Shooting with a truncated series for a quadratic-plus-octic potential on the line

A particle on the line has H = −d²/dx² + V with V = 4x⁸ − 2x² (ħ²/2m = 1). E₀ is its lowest energy. Enclose E₀ with a few terms of a Taylor series.

Bounds are rounded outwards (lower ones down, upper ones up). Gaps and percentages come from the rounded numbers as printed.

The ground state has no node, so work among even states. By symmetry all formulas are written for x > 0.

Solve (H − E)Pφ = 0 by a series P = Σcₙxⁿ with c₀ = 1, and cut it off, leaving (H − E)Pφ = Rφ. If P > 0 and R ≥ 0, Barta's inequality gives E₀ ≥ E. If R ≤ 0 up to a first zero of P, then Pφ cut off there is a trial state, and E₀ ≤ E.

With E = 2/3 and φ = e^(−7x²/4), n(n − 1)cₙ = (7n − 67/6)cₙ₋₂ − (57/4)cₙ₋₄ + 4cₙ₋₁₀. So c₂ = (17/6)/2 = 17/12 and c₄ = (1717/72 − 57/4)/12 = 691/864. Stopping there,
  P = 691x⁴/864 + 17x²/12 + 1 > 0
  R = 691x¹²/216 + 17x¹⁰/3 + 4x⁸ − 13129x⁶/1152 + 23183x⁴/5184 = x⁶(x² − 1/2)²(691x²/216 + 1915/216) + (3475/288)x⁴(x² − 3/5)² + 2993x⁶/3456 + 665x⁴/5184 ≥ 0
so E₀ ≥ 2/3 > 0.66.

With E = 3/2 and φ = e^(−3x²/2), n(n − 1)cₙ = (6n − 21/2)cₙ₋₂ − 11cₙ₋₄ + 4cₙ₋₁₀. So c₂ = (3/2)/2 = 3/4, c₄ = (81/8 − 11)/12 = −7/96 and c₆ = (−119/64 − 33/4)/30 = −647/1920. Stopping there,
  P(2) = 1 + 3 − 7/6 − 647/30 < 0
  −R = 647x¹⁴/480 + 7x¹²/24 − 3x¹⁰ − 14797x⁸/1920 + 9089x⁶/768 = x⁶(x² − 3/2)²(647x⁴/480 + 2081x²/480 + 1903/640) + 4x⁶(x² − 9/8)² + 881x⁸/1920 + 629x⁶/7680 ≥ 0 up to x = 2
so E₀ ≤ 3/2 = 1.5.

So 0.66 ≤ E₀ ≤ 1.50, a gap of 44% of the zero-point energy (1.92). Numerically (uncertified) E₀ ≈ 1.174. On the same scale the lower bound misses it by 27%, and the upper by 17%.